CH₄⁹⁺ as a twisted bow tie: a lower bound from the local energy, built term by term

An electron moves around these fixed nuclei, with positions (x, y, z) in bohr:
  1: charge 6 at (0, 0, 0)
  2: charge 1 at (0.28, 0, 0.609)
  3: charge 1 at (−0.28, 0, 0.609)
  4: charge 1 at (0, 0.28, −0.609)
  5: charge 1 at (0, −0.28, −0.609)
E is the ground-state energy. In atomic units, without the constant repulsion between the nuclei, H = −∇²/2 + V, where V is the sum over the nuclei of −(charge)/(distance from the nucleus). Write Δ for ∇².
A variational calculation with many Gaussians gives E ≈ −23.970 (computed). The task is to prove a lower bound without a basis set.

Terms that are alike share a coefficient, and are written as sums:
  Σ is over all the nuclei
  Σ_A is over nucleus 1
  Σ_B is over nuclei 2, 3, 4 and 5
  Σ_K is over the pairs (2, 3) and (4, 5), 0.56 apart
  Σ_L is over the pairs (1, 2), (1, 3), (1, 4) and (1, 5), 0.67 apart
  Σ_T is over the triples (1, 2, 3) and (1, 4, 5)
Inside a sum, a, b and d are the electron's distances from the first, second and third nucleus. So |∇a| = 1 and Δa = 2/a, and c = ∇a·∇b is the cosine of the angle between the directions to the two nuclei. Also r² = x² + y² + z².

The local energy of φ = exp(−S) is
  W = Hφ/φ = V + ΔS/2 − |∇S|²/2.
For any state ψ, integration by parts gives ⟨ψ|H − W|ψ⟩ = ∫|∇ψ − ψ∇φ/φ|²/2 ≥ 0, so E ≥ inf W (Barta's inequality). Here S must be finite inside the region. It may have cusps, but no kink across a surface, which would add a delta function to W. W is concave in the coefficients of S, so optimizing them is a convex problem with one constraint for each configuration, and only a few constraints are active. Adding a multiple of f to S changes W at the rate Δf/2 − ∇S·∇f. It can raise the best bound by at most its coefficient times the sum of these rates, weighted by the active constraints' Lagrange multipliers. Limits are for ε → 0⁺. Where W diverges, the constraint is that its leading coefficient is not negative, and the rates are those of that coefficient. The rates use the printed coefficients. Multipliers and optimized values are only computed. The multipliers add up to 1, apart from those where W diverges, and negligible ones are left out. “Proved” means that W ≥ the bound was verified for all configurations by interval arithmetic on boxes, with 1/r as a coordinate far away, and with each pole bounded through its coefficient. Proved bounds are rounded down, and the gaps and their percentages come from the bounds and E as printed.

Start with S = α Σ_A(a) + β Σ_B(a), a product of orbitals on all the nuclei. W's poles at the nuclei must not be negative, so α ≥ 6 and β ≥ 1. But far away all the ∇a are parallel, so |∇S|² tends to at least 100, and the best bound is only −50. S needs each cusp only near its own nucleus.

Each new term comes from a scan of simple ones, with additive constants sized from the variational calculation. Every candidate in turn is added, with all the coefficients roughly optimized, and one is picked by how close its bound comes to the computed E, with a penalty for a long formula. The other candidates shown are sampled afterwards, favouring those that gain, but leaving out any that beat it or nearly tie. Pairs of the candidates shown are tried too, though some may be skipped. A pair is kept only if it looks clearly better than those tried that include the term picked and have no tiny coefficient. These tries are reported only when they are adopted.

Round 1. About 150 candidates are tried for a term γf, including these:
  f = Σ_T(1/(a + b + d)).
  f = Σ_L((a − b)²), Δf = Σ_L(12 − 4a/b − 4b/a − 4c).
  f = Σ_K(ln(0.05 + ab)), Δf = Σ_K(2a/(b(0.05 + ab)) + 2b/(a(0.05 + ab)) + 2c/(0.05 + ab) − a²/(0.05 + ab)² − b²/(0.05 + ab)² − 2abc/(0.05 + ab)²).
  f = ln(0.03 Σ_A(exp(−3a)) + Σ_B(exp(−3a))).
  f = Σ_L(a/(0.5 + b)), Δf = Σ_L(2/(a(0.5 + b)) − 2a/(b(0.5 + b)²) − 2c/(0.5 + b)² + 2a/(0.5 + b)³).
  f = ln(Σ(1/(1 + a)⁴)), for which, with m for the sum, ∇m = Σ((−4/(1 + a)⁵)∇a), Δm = Σ(20/(1 + a)⁶ − 8/(a(1 + a)⁵)) and Δf = Δm/m − |∇m|²/m².
  f = ln(30 Σ_A(exp(−3a)) + Σ_B(exp(−3a))).
With all the coefficients optimized again:
  f | best γ | bound
  Σ_T(1/(a + b + d)) | −2.4 | −30.43
  Σ_L((a − b)²) | −0.31 | −25.46
  Σ_K(ln(0.05 + ab)) | 0.47 | −25.48
  ln(0.03 Σ_A(exp(−3a)) + Σ_B(exp(−3a))) | −0.51 | −25.60
  Σ_L(a/(0.5 + b)) | −0.56 | −25.68
  ln(Σ(1/(1 + a)⁴)) | −0.40 | −25.13
  ln(30 Σ_A(exp(−3a)) + Σ_B(exp(−3a))) | −1.6 | −24.08
Keep ln(30 Σ_A(exp(−3a)) + Σ_B(exp(−3a))), so that S = α Σ_A(a) + β Σ_B(a) + γ ln(30 Σ_A(exp(−3a)) + Σ_B(exp(−3a))).
With γ = −1.62, β = 0.074 and α = 1.226, E ≥ −24.077 is proved, which leaves a gap of 0.11 to the computed E.
At the optimum, the active constraints are:
  (1) (0, 0.19, 0.02), 0.19 from nucleus 1: multiplier 1
  (2) (ε, 0, 0), on nucleus 1: εW → α − 2.95γ − 6 (to three digits), multiplier 0.75
  (3) (ε, 0.28, −0.609), on nucleus 4: εW → β − 0.572γ − 1 (to three digits), multiplier 0.28

Round 2. About 150 candidates are tried for a term δf, including these:
  f = Σ_L(a/(0.5 + b)).
  f = x²y²/(0.1 + r²)², Δf = 2x²/(0.1 + r²)² + 2y²/(0.1 + r²)² − 44x²y²/(0.1 + r²)³ + 24r²x²y²/(0.1 + r²)⁴.
  f = x²y²/(0.05 + r²)², Δf = 2x²/(0.05 + r²)² + 2y²/(0.05 + r²)² − 44x²y²/(0.05 + r²)³ + 24r²x²y²/(0.05 + r²)⁴.
  f = 1/Σ(a), for which, with m for the sum, ∇m = Σ((1)∇a), Δm = Σ(2/a) and Δf = 2|∇m|²/m³ − Δm/m².
  f = Σ_L(b/(0.5 + a)), Δf = Σ_L(2/(b(0.5 + a)) − 2b/(a(0.5 + a)²) − 2c/(0.5 + a)² + 2b/(0.5 + a)³).
With all the coefficients optimized again:
  f | rates at (1), (2), (3) | weighted sum | best δ | bound
  Σ_L(a/(0.5 + b)) | −3.0, 3.4, −2.7 | −1.2 | −0.080 | −24.037
  x²y²/(0.1 + r²)² | 1.9, 0, 0 | 1.9 | no gain (meaning under about 1% of what is left to gain)
  x²y²/(0.05 + r²)² | 4.8, 0, 0 | 4.8 | no gain
  1/Σ(a) | 0.29, −0.14, −0.070 | 0.17 | 0.59 | −24.002
  Σ_L(b/(0.5 + a)) | 11, −11, 0.85 | 3.0 | 0.0028 | −24.068
Keep 1/Σ(a), so that S = α Σ_A(a) + β Σ_B(a) + γ ln(30 Σ_A(exp(−3a)) + Σ_B(exp(−3a))) + δ/Σ(a).
With δ = 0.6, γ = −1.66, β = 0.1284 and α = 1.192, E ≥ −24.003 is proved, which leaves a gap of 0.033.

In all, S = 1.192 Σ_A(a) + 0.1284 Σ_B(a) − 1.66 ln(30 Σ_A(exp(−3a)) + Σ_B(exp(−3a))) + 0.6/Σ(a)
gives E ≥ −24.003. The gap is 0.14% of the binding energy, −E.